Elementary eigenfunctions of Li²⁺ beside an antiproton at E = −1/8

An electron in ℝ³ has H = −½Δ − 3/r_A + 1/r_B in atomic units, with A and B fixed R apart. In ξ = (r_A+r_B)/R and η = (r_B−r_A)/R, some eigenfunctions are an exponential times a polynomial. At which distances does that happen for axial angular momentum 2 and energy −1/8? Which levels are these, and what bounds follow at other R?

Bounds are rounded outwards (lower ones down, upper ones up). Slacks come from the printed bounds.

Put p = (1/4)R and ψ = (x+iy)²f(ξ)g(η), with AB along z. Then 2r_Ar_B(H + 1/8) acts on fg as X + Y, where
X = −(ξ²−1)∂² − 6ξ∂ + p²(ξ²−1) − 8pξ and Y = −(1−η²)∂² + 6η∂ + p²(1−η²) − 16pη,
the last coefficients being R times the charges' sum 2 and difference 4. A solution needs Xf = αf and Yg = −αg. With s = ξ − 1, X acts as follows on the powers of s that multiply e^(−ps):
1 → −2p − 2ps,
s → −6 + (2p − 6)s.
So it keeps polynomials of degree 1. In w = −η − 1, −Y has the same form, and keeps those of degree 5:
1 → −10p − 10pw,
w → −6 + (−6p − 6)w − 8pw²,
w² → −16w + (−2p − 14)w² − 6pw³,
w³ → −30w² + (2p − 24)w³ − 4pw⁴,
w⁴ → −48w³ + (6p − 36)w⁴ − 2pw⁵,
w⁵ → −70w⁴ + (10p − 50)w⁵.

The leading minors of α minus the first tridiagonal matrix are
α + 2p,
α² + 6α − 4p².
The leading minors of α minus the second tridiagonal matrix begin
α + 10p,
α² + 16pα + 6α + 60p²,
α³ + 18pα² + 20α² + 92p²α + 108pα + 84α + 120p³ − 440p²,
α⁴ + 16pα³ + 44α³ + 56p²α² + 320pα² + 564α² − 64p³α − 1328p²α + 1344pα + 2016α − 240p⁴ − 7040p³ − 10560p².
Eliminating α, the two determinants share a root, for p ≠ 0, exactly when 16p⁴ − 685p² + 6750 = 0. That has 2 positive roots. The zeros of f on ξ > 1 and of g on |η| < 1 then say which level it is, by Sturm's theorem, and it is named after its united-atom limit.

p ≈ 3.921, R₀ in [15.685, 15.686], α ≈ 5.40: f ≈ (ξ−1.45)e^(−pξ) has one node and g ≈ (η+2.94)(η+2.11)(η+1.56)(η+1.21)(η−0.76)e^(pη) has one node, so this is 5fδ.
p ≈ 5.238, R₀ in [20.951, 20.952], α ≈ −13.90: f ≈ (ξ+0.75)e^(−pξ) has no node and g ≈ (η+2.15)(η+1.56)(η+1.20)(η−0.60)(η−0.86)e^(pη) has 2 nodes, so this is 5gδ.

By the virial theorem the product RE falls along a level as R grows. So (−1/8)R₀/R is a lower bound at every R < R₀, and an upper bound at every R > R₀. Here it is beside enclosures from long Laguerre and Legendre series with proved tails, the slack being its distance from their nearer end:
level | R | bound | enclosure | slack/(−E)
5fδ | 15 | E ≥ −0.1308 | [−0.1232, −0.1231] | 6.2%
5fδ | 17 | E ≤ −0.1153 | [−0.1283, −0.1282] | 10%
5gδ | 20 | E ≥ −0.1310 | [−0.1225, −0.1224] | 6.9%
5gδ | 22 | E ≤ −0.1190 | [−0.1276, −0.1275] | 6.7%